Ground-state bootstrap of a pair of double wells

On the whole of ℝ², with ħ = 1, H = ½(p_x² + p_y²) + V and
  V = −(x² + y²) + 0.5(x⁴ + y⁴) + (x² − y²)² + 0.1x².
Bound the ground energy E₀ on both sides.

Bounds, including derived ones, are rounded outwards (lower ones down, upper ones up). Widths, growth factors and percentages come from the printed numbers, and keep two significant digits.

Expanded, V = 1.5x⁴ − 2x²y² + 1.5y⁴ − 0.9x² − y². The ground state is invariant under y → −y and x → −x. The partial derivatives of V are
  V_x = 6x³ − 4xy² − 1.8x
  V_y = −4x²y + 6y³ − 2y
Stationarity, ⟨[H, O]⟩ = 0, gives
  O = xp_x: ⟨p_x²⟩ = 6⟨x⁴⟩ − 4⟨x²y²⟩ − 1.8⟨x²⟩
  O = yp_y: ⟨p_y²⟩ = −4⟨x²y²⟩ + 6⟨y⁴⟩ − 2⟨y²⟩
So E₀ = ⟨ε⟩, with ε = 4.5x⁴ − 6x²y² + 4.5y⁴ − 1.8x² − 2y².

Every state has ⟨O†O⟩ ≥ 0, and the ground state also has ⟨O†[H, O]⟩ ≥ 0, as O cannot lower its energy. For O = ∂_x + W, with a polynomial W, these are ⟨P⟩ ≥ 0 and ⟨N⟩ ≥ 0, where
  P = xV_x + W² − W_x, N = ½V_xx − 2WV_x + 0.5|∇W|², and likewise in the other variables.

From below:
  O = ∂_x + 0.5x: P₁ = 6x⁴ − 4x²y² − 1.55x² − 0.5
  O = ∂_y + 0.5y: P₂ = −4x²y² + 6y⁴ − 1.75y² − 0.5
  ε − 0.5P₁ − 0.5P₂ = 1.5x⁴ − 2x²y² + 1.5y⁴ − 1.025x² − 1.125y² + 0.5
This equals −0.7 + vᵀGv, where the positive pivots of G's Gaussian elimination show that it is a sum of squares:
  v = (y², x², 1), G = [1.5, −1, −0.5625; −1, 1.5, −0.5125; −0.5625, −0.5125, 1.2], pivots ≈ 1.5, 0.83, 0.044
Hence E₀ ≥ −0.7.

From above:
  O = ∂_x + 4.6x: N₃ = −55.2x⁴ + 36.8x²y² + 25.56x² − 2y² + 9.68
  O = ∂_y + 4.6y: N₄ = 36.8x²y² − 55.2y⁴ − 2x² + 27.4y² + 9.58
  −ε − 0.085N₃ − 0.084N₄ = 0.192x⁴ − 0.2192x²y² + 0.1368y⁴ − 0.2046x² − 0.1316y² − 1.62752
This equals −1.93 + vᵀGv:
  v = (y², x², 1), G = [0.1368, −0.1096, −0.0658; −0.1096, 0.192, −0.1023; −0.0658, −0.1023, 0.30248], pivots ≈ 0.14, 0.10, 0.040
Hence E₀ ≤ 1.93.

From below:
  O = ∂_x + 0.52x + 0.95x³ − 0.73xy²: P₅ = 0.9025x⁶ − 1.387x⁴y² + 0.5329x²y⁴ + 6.988x⁴ − 4.7592x²y² − 4.3796x² + 0.73y² − 0.52
  O = ∂_x + 0.52x + 0.95x³ − 0.73xy²: N₆ = −11.4x⁶ + 16.36x⁴y² − 5.84x²y⁴ + 1.24125x⁴ + 0.5173x²y² + 0.26645y⁴ + 12.354x² − 2.3796y² − 0.7648
  O = ∂_y + 0.45y − 0.73x²y + 0.96y³: P₇ = 0.5329x⁴y² − 1.4016x²y⁴ + 0.9216y⁶ − 4.657x²y² + 6.864y⁴ + 0.73x² − 4.6775y² − 0.45
  O = ∂_y + 0.44y − 0.72x²y + 0.96y³: N₈ = −5.76x⁴y² + 16.32x²y⁴ − 11.52y⁶ + 0.2592x⁴ − 0.3968x²y² + 2.7072y⁴ − 2.3168x² + 12.0272y² − 0.9032
  ε − 0.634P₅ − 0.0504N₆ − 0.635P₇ − 0.0511N₈ = 0.002375x⁶ + 0.0107585x⁴y² + 0.0125414x²y⁴ + 0.003456y⁶ − 0.00619612x⁴ − 0.03126764x²y² − 0.010407y⁴ + 0.00886328x² + 0.01273442y² + 0.70012944
This equals 0.70012944 + Σ vᵀGv:
  v = (xy², x³, x), G = [0.0085414, 0.00087925, −0.00663382; 0.00087925, 0.002375, −0.00309806; −0.00663382, −0.00309806, 0.00886328], pivots ≈ 0.0085, 0.0023, 0.0012
  v = (y³, x²y, y), G = [0.003456, 0.002, −0.0052035; 0.002, 0.009, −0.009; −0.0052035, −0.009, 0.01273442], pivots ≈ 0.0035, 0.0078, 3.3×10⁻⁴
Hence E₀ ≥ 0.70012944.

Give weight 1 to x and y and weight 2 to each momentum. Both conditions, for all O up to a total weight, and stationarity, for products of two such O, form a semidefinite program in the moments. Its least and greatest ⟨H⟩ bound E₀, and its duals are checked exactly. The width between the bounds is relative to the zero-point energy, E₀ − min V ≈ 1.65.

constraints | free moments | lower | upper | width | seconds
⟨V⟩ with position moments only | 5 | −0.9031 | none | — | 0.03
weight 2, without ⟨O†[H, O]⟩ ≥ 0 | 5 | −0.66 | none | — | 0.03
weight 2 (8 operators) | 5 | −0.66 | 1.89 | 1.5 | 0.06
weight 3 (16 operators) | 10 | 0.717 | 1.16 | 0.27 | 0.09
weight 4 (30 operators) | 16 | 0.7501 | 0.798 | 0.029 | 0.2
weight 5 (50 operators) | 25 | 0.751624 | 0.75220 | 3.5×10⁻⁴ | 0.3
weight 6 (80 operators) | 35 | 0.7516675 | 0.7516735 | 3.6×10⁻⁶ | 1
weight 7 (120 operators) | 49 | 0.75166867 | 0.75166873 | 3.6×10⁻⁸ | 3

Trial states give E₀ ≤ 0.780 (Hartree product) and E₀ ≤ 0.75166869 (44 oscillator states a variable). The bootstrap's upper bound passes the first at weight 5.

With constraints left out at weight 5, each bound's distance from the opposite end of the best interval, [0.75166867, 0.75166869], grows by the factor in brackets:

restriction | lower | upper
momenta appear in no product | 0.702 (×1100) | 1.63 (×1700)
no product of two momenta | 0.7506 (×24) | 0.773 (×40)
⟨O†O⟩ only without momenta | 0.7452 (×140) | 0.783 (×59)
⟨O†[H, O]⟩ ≥ 0 only to weight 4, stationarity kept | 0.7501 (×35) | 0.798 (×87)
⟨O†O⟩ only to weight 4 | 0.75152 (×3.3) | 0.7596 (×15)

The same constraints bound other means. The further columns are uncertified.

mean of | certified at weight 5 | a loose optimum at weight 2, without ⟨O†[H, O]⟩ ≥ 0 | Hartree product state
x² | [0.38722, 0.38743] | 1.051 | 0.37
y² | [0.39637, 0.39657] | 1.07 | 0.38
x²y² | [0.18872, 0.18889] | 1.13 | 0.14
x⁴ | [0.36767, 0.36788] | 1.106 | 0.33
p_x² | [0.75403, 0.75464] | 0.24 | 0.76

The loose optimum has ⟨x⁴⟩/⟨x²⟩² = 1.00, as if |x| took a single value, while the true ratio is in [2.449, 2.454]. The variance of x is at least 0.387, so the dipole sum rule makes its polarizability at least 4 × 0.387² ≥ 0.599. A Gaussian with variances 0.31 and 0.32 gives E₀ ≤ 0.890, above the best upper bound by 8.4% of the zero-point energy.